The anatomy of a DQG certificate for metaboric acid (HOBO), (8e, 8o)

The model geometry is planar Cs, with these bond lengths in Å: B–O1 1.32; B–O2 1.21; O1–H 0.96. Angles: O1–B–O2 180°, H–O1–B 117°. H is the Coulomb Hamiltonian of 8 electrons in the 8 natural orbitals of a ¹A′ CASSCF/cc-pVDZ solution, with 7 inner orbitals (6 a′, 1 a″) kept full. This finite model is defined by its integrals in double precision, and its lower bounds say nothing about the continuum.

Orbitals (Cs labels; main atomic weights):
1 (a′): σ(B–O1); O1 2p 66%, B 2s 14%
2 (a′): σ(B–O2); O2 2p 70%, B 2p 14%
3 (a″): π(B–O2); O2 2p 79%, B 2p 19%
4 (a′): in-plane π(B–O2); O2 2p 77%, B 2p 21%
5 (a′): in-plane π*(B–O2); B 2p 60%, O2 2p 19%, non-valence 17%
6 (a″): π*(B–O); B 2p 57%, O2 2p 17%, non-valence 21%
7 (a′): σ*(B–O); B 2s 55%, O2 2p 12%, non-valence 16%
8 (a′): σ*(B–O1); B 2p 37%, O1 2p 10%, O1 2s 10%, non-valence 31%

The determinant Φ with occupations |22220000⟩ lies at −175.0908 hartree. E is H's lowest singlet eigenvalue, in millihartree (mEh) from there, and −E will be called the correlation energy. Which spin and symmetry blocks of the D, Q and G conditions carry the lower bound, and which squares hold its slack?

Energy bounds are rounded outwards (lower ones down, upper ones up). The gaps and percentages that follow come from the printed numbers, except the channels' shares in Φ and Ψ, which are rounded to add up to 100%.

⟨H⟩ is linear in the one- and two-electron density matrices (the moments), so its minimum under conditions that every state obeys is a lower bound, here certified in interval arithmetic. The minimizing moments are called the optimum. With annihilators a, occupations n = a†a and their total N, ⟨B†B⟩ ≥ 0 for any linear combination B of monomials aa (D), a†a† (Q) or a†a (G). For aaa (T1) or a†aa (T2), the three-electron terms cancel in ⟨B†B + BB†⟩ ≥ 0. T2′ is ⟨B†B + CC†⟩ ≥ 0, where C is of type a†aa and B adds single annihilators to it. The moments are spin-invariant, and obey the sum rules ⟨X(N − 8)⟩ = ⟨XS_z⟩ = 0 for X = 1 or a†a. So the 8 electrons form 10 singlet and 18 triplet pairs, as do the 8 holes. The singlet operators are P(p,q) = (a_p↑a_q↓ + a_q↑a_p↓)/√2, P(p,p) = a_p↑a_p↓ and C(p,q) = (a†_p↑a_q↑ + a†_p↓a_q↓)/√2, and the triplets are represented by R(p,q) = a_p↑a_q↑ and M(p,q) = a†_p↑a_q↓. Each condition thus splits into a singlet and a triplet channel, which are matrices with a row for each operator.

Full CI (924 ¹A′ functions) gives a state Ψ with the leading weights |22220000⟩ 0.948, |22111100⟩ 0.011, |22202000⟩ 0.0080, |22020200⟩ 0.0071, |21211010⟩ 0.0066, |21120110⟩ 0.0063 and occupations 1.988, 1.978, 1.965, 1.962, 0.038, 0.035, 0.025, 0.010. Ψ proves E ≤ −128.988 and is numerically exact, so a lower bound's gap to that is its own slack. DQG gives E ≥ −134.43 in 0.4 s, a gap of 5.442 mEh, or 4.2% of the correlation energy.

The multipliers found write H − L = Σ w B†B, with L the bound and w ≥ 0 in mEh, up to the sum rules and the spin average. So in Φ the squares add up to −L = 134.43 mEh. These are the largest, with the leading terms of each normalized B (all such details are uncertified).
block | terms of B that annihilate Φ | its other terms | w | ⟨B†B⟩ in Φ | product
G singlet A′ | 0.47 C(2,7) + 0.37 C(3,6) + 0.36 C(4,5) + … | −0.41 C(1,1) + 0.14 C(2,2) + 0.14 C(3,3) + 0.13 C(4,4) + 0.12 C(5,4) + … | 2189 | 0.033 | 72.2
G singlet A′ | 0.55 C(2,7) + 0.33 C(2,8) + 0.33 C(8,8) + … | 0.42 C(1,1) − 0.17 C(2,2) − 0.13 C(4,4) − 0.12 C(3,3) + 0.08 C(5,4) + … | 949 | 0.017 | 16.1
G triplet A′ | 0.64 M(2,7) + 0.49 M(3,6) + 0.47 M(4,5) + … | −0.07 M(5,4) − 0.07 M(6,3) − 0.06 M(7,2) − 0.02 M(8,2) + 0.01 M(7,1) | 830 | 0.014 | 11.6
G triplet A′ | 0.83 M(1,8) − 0.37 M(1,7) − 0.20 M(1,1) + … | −0.06 M(8,1) + 0.04 M(7,1) + 0.01 M(5,1) + … | 1502 | 0.0053 | 7.96
That is 80% of the sum.

In Ψ they add up to the gap, and the bound would be exact if every B annihilated Ψ. These are the largest there.
block | terms of B that annihilate Φ | its other terms | w | ⟨B†B⟩ in Ψ | product
G singlet A′ | 0.47 C(2,7) + 0.37 C(3,6) + 0.36 C(4,5) + … | −0.41 C(1,1) + 0.14 C(2,2) + 0.14 C(3,3) + 0.13 C(4,4) + 0.12 C(5,4) + … | 2189 | 0.00037 | 0.810
G singlet A′ | 0.66 C(2,5) + 0.65 C(4,7) + 0.32 C(4,8) + … | −0.03 C(5,1) + 0.02 C(7,4) + 0.01 C(2,2) − 0.01 C(3,3) + … | 547 | 0.00099 | 0.542
G singlet A″ | 0.67 C(2,6) + 0.65 C(3,7) + 0.33 C(3,8) + … | −0.02 C(6,1) + 0.02 C(7,3) | 556 | 0.00086 | 0.478
G singlet A′ | 0.55 C(2,7) + 0.33 C(2,8) + 0.33 C(8,8) + … | 0.42 C(1,1) − 0.17 C(2,2) − 0.13 C(4,4) − 0.12 C(3,3) + 0.08 C(5,4) + … | 949 | 0.00049 | 0.465
That is 42% of the sum.

Each channel's share of those two sums, over all its squares before rounding, and the bound without it:
channel | rows | in Φ | in Ψ | E ≥ without it | factor on the gap
D singlet | 36 | 5% | 5% | −138.29 | ×1.71
D triplet | 28 | < 1% | 4% | −134.95 | ×1.10
Q singlet | 36 | 5% | 6% | −138.26 | ×1.70
Q triplet | 28 | < 1% | 2% | −134.60 | ×1.03
G singlet | 64 | 75% | 73% | −709 | ×107
G triplet | 64 | 15% | 10% | −144.31 | ×2.82

Without the G singlet, the optimum violates G, for example on orbitals 3 [π(B–O2)], 4 [in-plane π(B–O2)], 5 [in-plane π*(B–O2)] and 6 [π*(B–O)]. Take B₁ = a†₅↓a₄↓, B₂ = a†₆↓a₃↓ and B₃ = a†₄↑a₅↑.
rounded mean of | Ψ | optimum
B₁†B₁ = n₄↓(1−n₅↓) = n₄↓ − n₄↓n₅↓ | 0.980 | 0.894
B₂†B₂ = n₃↓(1−n₆↓) = n₃↓ − n₃↓n₆↓ | 0.981 | 0.894
B₃†B₃ = (1−n₄↑)n₅↑ = n₅↑ − n₄↑n₅↑ | 0.018 | 0.102
B₁†B₂ = a†₄↓a₅↓a†₆↓a₃↓ = −a†₄↓a†₆↓a₅↓a₃↓ | 0.014 | 0.003
B₁†B₃ = a†₄↓a₅↓a†₄↑a₅↑ = a†₄↑a†₄↓a₅↓a₅↑ | −0.091 | −0.298
B₂†B₃ = a†₃↓a₆↓a†₄↑a₅↑ = −a†₃↓a†₄↑a₆↓a₅↑ | −0.061 | −0.298
For B = B₁ + B₂ + 3B₃, the last column gives ⟨B†B⟩ = 0.894 + 0.894 + 9×0.102 + 2×0.003 − 6×0.298 − 6×0.298 = −0.864, against 1.239 in Ψ.

Without the G triplet, the optimum violates G, for example on orbital 1 [σ(B–O1)]. For B = a†₁↑a₁↓, B†B = (1−n₁↑)n₁↓ = n₁↓ − n₁↑n₁↓ has the mean 0.0003 in Ψ, but −0.0019 in that optimum.

Without the D singlet, the optimum violates D, for example on orbitals 3 [π(B–O2)] and 6 [π*(B–O)]. Take B₁ = a₃↓a₃↑ and B₂ = a₆↓a₆↑.
rounded mean of | Ψ | optimum
B₁†B₁ = n₃↑n₃↓ | 0.9729 | 0.9729
B₂†B₂ = n₆↑n₆↓ | 0.0081 | 0.0077
B₁†B₂ = a†₃↑a†₃↓a₆↓a₆↑ | −0.0862 | −0.0980
In the last column the cross term's size exceeds the Cauchy–Schwarz limit √(0.9729×0.0077) = 0.0866. For B = B₁ + 8B₂, ⟨B†B⟩ = 0.9729 + 64×0.0077 − 16×0.0980 = −0.1023, against 0.1121 in Ψ.

Without the Q singlet, the optimum violates Q, for example on orbitals 3 [π(B–O2)] and 6 [π*(B–O)]. Take B₁ = a†₆↑a†₆↓ and B₂ = a†₃↑a†₃↓.
rounded mean of | Ψ | optimum
B₁†B₁ = (1−n₆↑)(1−n₆↓) = 1 − n₆↑ − n₆↓ + n₆↑n₆↓ | 0.973 | 0.974
B₂†B₂ = (1−n₃↑)(1−n₃↓) = 1 − n₃↑ − n₃↓ + n₃↑n₃↓ | 0.008 | 0.006
B₁†B₂ = a₆↓a₆↑a†₃↑a†₃↓ = a†₃↑a†₃↓a₆↓a₆↑ | −0.086 | −0.098
In the last column the cross term's size exceeds the Cauchy–Schwarz limit √(0.974×0.006) = 0.076. For B = B₁ + 8B₂, ⟨B†B⟩ = 0.974 + 64×0.006 − 16×0.098 = −0.210, against 0.109 in Ψ.

Without the D triplet, the optimum violates D, for example on orbitals 2 [σ(B–O2)], 7 [σ*(B–O)] and 8 [σ*(B–O1)]. Take B₁ = a₇↑a₂↑ and B₂ = a₈↑a₂↑.
rounded mean of | Ψ | optimum
B₁†B₁ = n₂↑n₇↑ | 0.00295 | 0.00374
B₂†B₂ = n₂↑n₈↑ | 0.00409 | 0.00292
B₁†B₂ = n₂↑a†₇↑a₈↑ | −0.00245 | −0.00347
In the last column the cross term's size exceeds the Cauchy–Schwarz limit √(0.00374×0.00292) = 0.00330. For B = B₁ + B₂, ⟨B†B⟩ = 0.00374 + 0.00292 − 2×0.00347 = −0.00028, against 0.00214 in Ψ.

Dropping a single symmetry block of G gives these lower bounds, and factors on the gap.
symmetry | rows | singlet | triplet
A′ | 40 | −708 (×106) | −144.17 (×2.79)
A″ | 24 | −143.60 (×2.69) | −134.48 (×1.01)

Adding three-index channels to DQG, one at a time:
added | rows | E ≥ | gap closed | seconds
T1 doublet | 168 | −131.99 | 45% | 1.0
T1 quartet | 56 | −133.72 | 13% | 0.5
T2′ doublet | 520 | −129.458 | 91% | 6.0
T2′ quartet | 224 | −132.15 | 42% | 1.3
all four | 968 | −129.458 | 91% | 5.9